Charge transfer with six strictly correlated electrons on 7 sites of a square lattice

A finite lattice model has six electrons, at most two per site. The sites are A (0,0), B (0,1), C (1,1), D (3,0), E (4,0), F (3,1), G (4,1):

  A     D E
  B C   F G

The Coulomb pair energy 36/r is rounded to w = 36, 25, 18, 16, 12, 11, 9, 9 at squared distances r² = 1, 2, 4, 5, 9, 10, 16, 17. A pair on one site has w = 110. For 0 ≤ x ≤ 1 the mean occupations are ρ = A 1.4 − x, B 2 − x, C 1.3 − x, D 0.4, E 0.3 + x, F 0.3 + x, G 0.3 + x. A plan is a mixture of configurations (lists of occupied sites) with these means, and V(x) is the least mean repulsion of any plan.

The pair energies are
    A   B   C   D   E   F   G
A 110  36  25  12   9  11   9
B     110  36  11   9  12   9
C         110  16  11  18  12
D             110  36  36  25
E                 110  25  36
F                     110  36
G                         110

Lower bounds. For a potential u on the sites, let c be the least of repulsion minus summed u over the 357 configurations. Averaging over a plan gives V(x) ≥ c + Σ u_i ρ_i(x), a line of slope u_E + u_F + u_G − u_A − u_B − u_C. Each u below is optimal at the stated x, and a configuration that attains c is in brackets.
1. At x = 0, u = (155, 177, 159, 17, 0, 19, 0) has c = 548 − 840 = −292 (AABBCD) and Σuρ = 790.2 − 472x, so V ≥ 498.2 − 472x.
2. At x = 1, u = (0, 74, 15, 59, 127, 133, 139) has c = 312 − 532 = −220 (ABDEFG) and Σuρ = 310.8 + 310x, so V ≥ 90.8 + 310x.
3. Lines 1 and 2 cross at x ≈ 0.52, where u = (17, 101, 27, 7, 0, 9, 0) has c = 393 − 253 = 140 (ABBCDG) and Σuρ = 266.4 − 136x, so V ≥ 406.4 − 136x.
4. Lines 1 and 3 cross at x ≈ 0.27, where u = (101, 113, 107, 1, 0, 15, 12) has c = 383 − 437 = −54 (AABCEF) and Σuρ = 515 − 294x, so V ≥ 461 − 294x.
5. Lines 2 and 3 cross at x ≈ 0.71, where u = (0, 74, 15, 33, 101, 107, 113) has c = 294 − 410 = −116 (ABCEFG) and Σuρ = 277 + 232x, so V ≥ 161 + 232x.
6. Lines 1 and 4 cross at x ≈ 0.21, where u = (129, 141, 135, 1, 0, 15, 12) has c = 515 − 681 = −166 (AABCCG) and Σuρ = 646.6 − 378x, so V ≥ 480.6 − 378x.
7. Lines 3 and 4 cross at x ≈ 0.35, where u = (89, 101, 27, 7, 0, 9, 0) has c = 383 − 315 = 68 (AABCEF) and Σuρ = 367.2 − 208x, so V ≥ 435.2 − 208x.
8. Lines 3 and 5 cross at x ≈ 0.67, where u = (0, 74, 0, 18, 11, 20, 11) has c = 375 − 197 = 178 (ABBDEF) and Σuρ = 167.8 − 32x, so V ≥ 345.8 − 32x.
9. Lines 1 and 6 cross at x ≈ 0.19, where u = (155, 167, 148, 14, 0, 18, 2) has c = 550 − 810 = −260 (AABBCF) and Σuρ = 755 − 450x, so V ≥ 495 − 450x.
10. Lines 3 and 8 cross at x ≈ 0.58, where u = (0, 86, 12, 18, 11, 22, 11) has c = 375 − 223 = 152 (ABBDEF) and Σuρ = 208 − 54x, so V ≥ 360 − 54x.
11. Lines 1 and 9 cross at x ≈ 0.15, where u = (155, 177, 158, 14, 0, 18, 2) has c = 550 − 840 = −290 (AABBCF) and Σuρ = 788 − 470x, so V ≥ 498 − 470x.
12. Lines 3 and 10 cross at x ≈ 0.57, where u = (15, 101, 27, 7, 0, 11, 0) has c = 395 − 255 = 140 (ABBCEF) and Σuρ = 264.2 − 132x, so V ≥ 404.2 − 132x.
13. Lines 8 and 10 cross at x ≈ 0.65, where u = (0, 84, 10, 18, 11, 20, 11) has c = 375 − 217 = 158 (ABBDEF) and Σuρ = 200.8 − 52x, so V ≥ 358.8 − 52x.

Upper bounds. At both ends, and wherever the highest line changes, a plan attains it:
x = 0: 0.3 AABBCF + 0.3 ABBCCE + 0.3 ABBCDG + 0.1 AABBCD costs 0.3·550 + 0.3·535 + 0.3·393 + 0.1·548 = 498.2.
Lines 1 and 11, x = 0.2/2 = 0.1: 0.4 ABBCDG + 0.2 AABBCF + 0.2 ABBCEF + 0.1 AABCCE + 0.1 ABBCCE costs 0.4·393 + 0.2·550 + 0.2·395 + 0.1·513 + 0.1·535 = 451.
Lines 11 and 9, x = 3/20 = 0.15: 0.4 ABBCDG + 0.35 ABBCEF + 0.1 AABBCF + 0.1 AABCCE + 0.05 AABCCG costs 0.4·393 + 0.35·395 + 0.1·550 + 0.1·513 + 0.05·515 = 427.5.
Lines 9 and 6, x = 14.4/72 = 0.2: 0.4 ABBCDG + 0.4 ABBCEF + 0.1 AABCCG + 0.1 AABCEF costs 0.4·393 + 0.4·395 + 0.1·515 + 0.1·383 = 405.
Lines 6 and 4, x = 19.6/84 = 7/30: 0.4 ABBCDG + 0.3 ABBCEF + 1/6 AABCEF + 1/15 ABBCFG + 1/15 ABCCEG costs 0.4·393 + 0.3·395 + (1/6)·383 + (1/15)·407 + (1/15)·386 = 392.4.
Lines 4 and 7, x = 25.8/86 = 0.3: 0.4 ABBCDG + 0.3 ABBCEF + 0.2 ABCEFG + 0.1 AABCEF costs 0.4·393 + 0.3·395 + 0.2·294 + 0.1·383 = 372.8.
Lines 7 and 3, x = 28.8/72 = 0.4: 0.4 ABCEFG + 0.3 ABBCDG + 0.2 ABBCEF + 0.1 ABBDEF costs 0.4·294 + 0.3·393 + 0.2·395 + 0.1·375 = 352.
Lines 3 and 12, x = 2.2/4 = 0.55: 0.55 ABCEFG + 0.15 ABBDFG + 0.15 BBCDEG + 0.1 ABBDEF + 0.05 ABBCEF costs 0.55·294 + 0.15·375 + 0.15·376 + 0.1·375 + 0.05·395 = 331.6.
Lines 12 and 10, x = 44.2/78 = 17/30: 17/30 ABCEFG + 2/15 ABBDEF + 2/15 ABBDFG + 2/15 BBCDEG + 1/30 BBCEFG costs (17/30)·294 + (2/15)·375 + (2/15)·375 + (2/15)·376 + (1/30)·380 = 329.4.
Lines 10 and 13, x = 1.2/2 = 0.6: 0.6 ABCEFG + 0.1 ABBDEF + 0.1 ABBDFG + 0.1 BBCDEG + 0.1 BBDEFG costs 0.6·294 + 0.1·375 + 0.1·375 + 0.1·376 + 0.1·386 = 327.6.
Lines 13 and 8, x = 13/20 = 0.65: 0.6 ABCEFG + 0.25 BBDEFG + 0.05 ABBDEF + 0.05 ABBDFG + 0.05 ABCDEG costs 0.6·294 + 0.25·386 + 0.05·375 + 0.05·375 + 0.05·292 = 325.
Lines 8 and 5, x = 184.8/264 = 0.7: 0.6 ABCEFG + 0.3 BBDEFG + 0.1 ABDEFG costs 0.6·294 + 0.3·386 + 0.1·312 = 323.4.
Lines 5 and 2, x = 70.2/78 = 0.9: 0.3 ABDEFG + 0.2 ABEFFG + 0.2 BCEEFG + 0.2 BCEFGG + 0.1 BBDEFG costs 0.3·312 + 0.2·386 + 0.2·395 + 0.2·407 + 0.1·386 = 369.8.
x = 1: 0.3 ABEFFG + 0.3 BCEEFG + 0.3 BDEFGG + 0.1 ABDEFG costs 0.3·386 + 0.3·395 + 0.3·451 + 0.1·312 = 400.8.
Mixing neighbouring plans attains it in between, so V is exact throughout. Its greatest sag below its end-to-end chord is 113.61, and relative to that the largest gap was 73% with 2 lines, 13% with 3 or 4, 7.7% with 5 to 7, 1.2% with 8 or 9 and 0.080% with 10 to 12.

At a kink two potentials are optimal, so their difference stops a combination of counts n from fluctuating:
x | slope | in every optimal plan
0.1 | −472 → −470 | 2n(G) − n(CF) − 3n(D) = −2, and also n(CFG) = 2
0.15 | −470 → −450 | n(BC) = 3
0.2 | −450 → −378 | 36n(G) + 26n(E) + 23n(F) + 13n(CD) = 62, and also n(AB) = 3
7/30 | −378 → −294 | n(ABC) = 4
0.3 | −294 → −208 | 9n(D) + 6n(E) + 3n(F) − 34n(C) = −25, and also n(C) = 1
0.4 | −208 → −136 | n(A) = 1
0.55 | −136 → −132 | n(F) − n(A) = 0
17/30 | −132 → −54 | n(ABC) = 3
0.6 | −54 → −52 | n(BCF) = 3
0.65 | −52 → −32 | n(BC) = 2
0.7 | −32 → 232 | 34n(G) + 30n(E) + 29n(F) + 5n(CD) = 98, and also n(E) = 1
0.9 | 232 → 310 | n(ABC) = 2
For any bias b between −32 and 232, V(x) − bx is least at x = 0.7.